Delsarte–Yudin and Cohn–Woo three-point bounds for 28 axes on ℝP³ with the long-range repulsion −√r

N = 28 undirected axes in ℝ⁴ act as classical particles. Two at an angle θ have the distance r = sin θ. (As unit quaternions they are orientations of a rigid body, and θ is half the rotation angle.) The energy E sums −√r over all 378 pairs, and E₀ is its minimum.

Bounds are rounded outwards (lower ones down, upper ones up). The percentages that pairs and triples leave or close come from the printed bounds.

With t = cos²θ, a pair has f(t) = −(1 − t)^(1/4). The zonal polynomials of ℝP³ are P₁ = (4t − 1)/3, P₂ = (16t² − 12t + 1)/5, P₃ = (64t³ − 80t² + 24t − 1)/7, P₄ = (256t⁴ − 448t³ + 240t² − 40t + 1)/9, … By the addition theorem, each structure factor S_k = 1 + (1/14) Σ_pairs P_k(t) is a sum of squares. For h = Σ c_k P_k,
E = 392 c₀ − 14 h(1) + Σ_pairs (f − h) + 14 Σ_(k≥1) c_k S_k,
so E₀ ≥ 392 c₀ − 14 h(1) if h ≤ f and c₁, c₂, … ≥ 0.

Where should h touch f? The uniform moments are ⟨t^j⟩ = 1/4, 1/8, 5/64, 7/128, … If S₁ to S_m vanished, a particle's 27 partners would have Σ t^j = 28⟨t^j⟩ − 1 = 6, 5/2, 19/16, 17/32, … up to j = m. Rule m, the Gauss or Radau quadrature for these sums, puts w partners at each root t of a polynomial. As f's derivatives are nonnegative, its Hermite interpolant there is an h ≤ f. Each has c_k ≥ 0, and proves E₀ ≥ 14 Σ w f. The last column is the rule's own 1 + Σ w P_(m+1)(t), which no real configuration can make negative. All entries are calculated from the unrounded t and w.
m | polynomial | t (w) | f(t) | lower bound | S_(m+1)
1 | 9t − 2 | 2/9 (27) | −0.9391 | −354.99 | −3.7
2 | t(12t − 5) | 0 (12.6), 5/12 (14.4) | −1.000, −0.8739 | −352.586 | −1.3
3 | 72t² − 39t + 2 | 0.057 (16.57), 0.484 (10.43) | −0.9853, −0.8474 | −352.3273 | 1.2
At m = 4, the rule has a root outside (0, 1). Rule 3 has S₅ = 3.1, S₆ = −1.2, S₇ = 1.5, S₈ = 1.2, S₉ = 1.5. Imposing S_k ≥ 0 up to k = 16 gives −352.3168.

For an explicit h of degree 3, round the nodes to 0.05, 0.05, 0.5, 0.5 (doubled where h is tangent). Calculated unrounded and shown to 6 decimals, f's divided differences are
order 0: −0.987259, −0.987259, −0.840896, −0.840896
order 1: 0.259805, 0.325249, 0.420448
order 2: 0.145432, 0.211553
order 3: 0.146937
h = −0.987259 + 0.259805(t − 0.05) + 0.145432(t − 0.05)² + 0.146937(t − 0.05)²(t − 0.5)
= −1.000069 + 0.252976t + 0.05727t² + 0.146937t³
= −0.918187 + 0.283935 P₁ + 0.075294 P₂ + 0.016071 P₃.
Here f − h = (t − 0.05)²(t − 0.5)² f⁽⁴⁾(ξ)/24 ≥ 0, h(1) = −0.54289 and E₀ ≥ −352.329.

Could real particles follow rule 3? Call its shells A, B. The polynomials ℓ_a = Σ ℓ_ak P_k that are 1 on shell a and 0 on the others are 0.5488 − 1.7566 P₁, 0.4512 + 1.7566 P₁. Sums of their products would be uniform averages, so a pair in shell c, at t, would carry 28 Σ ℓ_ak ℓ_bk P_k(t)/n_k − ℓ_a(1)δ_bc − ℓ_b(1)δ_ac triangles with the other sides a and b, where n_k = 1, 9 counts harmonics. The table uses the unrounded t and ℓ.
ab on c | Gram determinant (best signs) | count
AA on A | 0.855 | 8.383
AB on A | 0.481 | 7.191
BB on A | 0.206 | 3.235
AA on B | 0.481 | 11.432
AB on B | 0.206 | 5.142
BB on B | 0.221 | 4.284
The counts aren't all integers.

For three distinct particles x, y, z let u = x·y, v = x·z, p = y·z − uv and q = (1 − u²)(1 − v²). The zonal polynomials of the azimuths about x become Q₀ = 1, Q₁ = p, Q₂ = (3p² − q)/2, Q₃ = (5p³ − 3pq)/2, Q₄ = (35p⁴ − 30p²q + 3q²)/8, Q₅ = (63p⁵ − 70p³q + 15pq²)/8, … Averaged over triples, for i, j of the parity of k, M_k[i, j] = 26⟨u^i v^j Q_k⟩ + ⟨u^(i+j) (1 − u²)^k⟩ is positive semidefinite, by the same addition theorem, and the Gram determinant requires q ≥ p². A semidefinite program adds this up to total degree D, and interval arithmetic verifies its bound.
D | moments | nearest shells t (w) with w > 0.06, uncertified | lower bound | seconds
12 | 33 | 0 (5.1), 0.1 (12), 0.49 (9.9) | no gain | 0.5
16 | 63 | 8×10⁻⁵ (4.8), 0.08 (11.1), 0.2 (1.4), 0.49 (9.6), 0.58 (0.2) | −352.3143 | 0.9
20 | 107 | 0.004 (4.6), 0.05 (6.3), 0.14 (6.4), 0.39 (1.4), 0.51 (8.3) | −352.3049 | 3.9
24 | 168 | …, 0.03 (7.7), 0.14 (6.1), 0.26 (1.3), 0.5 (8.1), 0.55 (0.9) | −352.3036 | 30

The best of 1000 numerical descents has, numerically, 28 inequivalent sites, with t from 3×10⁻⁷ to 0.633. Its verified energy gives −352.3036 ≤ E₀ ≤ −352.2840. Random positions average −345.988, so the correlation energy (the amount that the upper bound saves) is 6.296. Pairs alone leave 0.52% of the correlation energy. Triples close 0% of that at D = 12, 7.6% at D = 16, 36.3% at D = 20 and 40.2% at D = 24, leaving 0.31%.

At D = 20 the gain over pairs (uncertified) falls to 91% without M₀, 47% without M₁, 40% without M₂, 20% without M₃, 61% without M₄ and 64% without M₅. It stays above 95% without q ≥ p². These tests don't cover the other constraints. At D = 24, S₁ to S₇ are 0, 0.00047, 0.0059, 1.5, 2.0, 0.34, 0.36 in the relaxed optimum (where 0 means under 10⁻⁴) and 1.1×10⁻⁵, 0.0018, 0.0097, 1.7, 1.6, 0.48, 0.70 in the trial. On the trial, the certificate's slack comes from M₆ (31%), M₅ (17%), M₃ (16%), M₄ (15%), penalized triangles (10%), M₂ (7%) and smaller terms (4%). No pair's slack can exceed the gap, so interval bounds on it show that a ground state has every r ≥ 0.16.